Four bosons in a harmonic trap with a dimple, in one dimension

Four bosons (ħ = m = 1) move in the continuum on the whole line, in the potential v(x) = 0.125x² − exp(−x²/0.25). They have the Rydberg-dressed repulsion w(r) = 0.5/[1 + r⁶]. E is the lowest level, and E′ the second level.

Bounds, including those on v and orbital energies, are rounded outwards (lower ones down, upper ones up). Gaps come from the printed numbers.

Cutting the line at ±7 with Neumann conditions can only lower E, and v ≥ 6.124 outside. With one, two, three or four particles out there, their repulsion dropped and the rest bounded as below, the energy is at least 0.451 + 6.124 = 6.575, 0.014 + 2 × 6.124 = 12.262, −0.150 + 3 × 6.124 = 18.222 or 4 × 6.124 = 24.496. So a lower bound for |x| < 7 holds on the whole line, up to 6.575.

Inside the cuts, orbitals 1 to 5 have energies of at least −0.150, 0.708, 1.137, 1.702, 2.174. Dropping w gives E ≥ −4 × 0.150 = −0.600.

A preliminary trial state gives E ≤ 1.13. Bazley's inequality w ≥ P[P(w + c)⁻¹P]⁻¹P − c holds for any projection P and shift c > 0. If P keeps the orbital products with energy under the cutoff 1.13 + 6c, all others stay at or above 1.13, and a finite matrix gives the bound. Projected singly, the pairs in the orbitals (1,1,1,1), even or odd under exchange, would trade means for harmonic means:
pair | number | ⟨w⟩ | 1/⟨1/(w + 0.1)⟩ − 0.1
(1,1) even | 6 | 0.335 | 0.195
First order is about −0.600 + 6 × 0.335 ≈ 1.410. The cutoff 1.73 keeps seven states and gives 0.769. The best trial state's main configurations in the first eight orbitals have these uncertified weights.
orbitals | energy | in that matrix's lowest state | in the best trial state
(1,1,1,1) | −4 × 0.150 = −0.600 | 0.7959 | 0.7690
(1,1,1,3) | −3 × 0.150 + 1.137 = 0.687 | 0.1865 | 0.1984
(1,1,2,2) | −2 × 0.150 + 2 × 0.708 = 1.116 | 0.0139 | 0.0253
(1,1,1,5) | −3 × 0.150 + 2.174 = 1.724 | 0.0037 | 0.0023
(1,1,3,3) | −2 × 0.150 + 2 × 1.137 = 1.974 | left out | 0.0016
(1,1,2,4) | −2 × 0.150 + 0.708 + 1.702 = 2.110 | left out | 0.0008
(1,1,4,4) | −2 × 0.150 + 2 × 1.702 = 3.104 | left out | 0.0005
all others | – | under 0.0005 | 0.0021

Rayleigh–Ritz with walls at ±7 gives upper bounds, and gaps are relative to w's effect, 1.72.
c | cutoff | Neumann states | lower | upper | gap | time
0.1 | 1.73 | 7 | 0.76 | 1.14 | 22% | 30 ms
0.3 | 2.93 | 17 | 1.01 | 1.13 | 7.0% | 30 ms
0.5 | 4.13 | 41 | 1.095 | 1.125 | 1.7% | 60 ms
1 | 7.13 | 185 | 1.1158 | 1.1220 | 0.36% | 0.12 s
2 | 13.13 | 1309 | 1.1189 | 1.1218 | 0.17% | 1.6 s
At the fixed cutoff 7.13, c = 0.05 gives 1.0817, c = 0.5 gives 1.1116, c = 1 gives 1.1158 and c = 1.1 gives only the omitted states' 7.13 − 6 × 1.1 = 0.53. Altogether 1.1189 ≤ E ≤ 1.1218.

The same method encloses the other states.
state | bound without w (inside the cuts) | main orbitals and weight | lower | upper | minus E
second level | 0.258 | (1,1,1,2), 80% | 1.7085 | 1.7111 | [0.5867, 0.5922]
third level | 0.687 | (1,1,1,3), 56% | 2.0150 | 2.0182 | [0.8932, 0.8993]

Other repulsions give:
w | E | E′ − E
0.05/[1 + r⁶] | [−0.40116, −0.40110] | [0.82838, 0.82850]
0.125/[1 + r⁶] | [−0.11307, −0.11276] | [0.78269, 0.78329]
0.25/[1 + r⁶] | [0.3378, 0.3390] | [0.7078, 0.7101]
0.75/[1 + r⁶] | [1.7398, 1.7471] | [0.5167, 0.5341]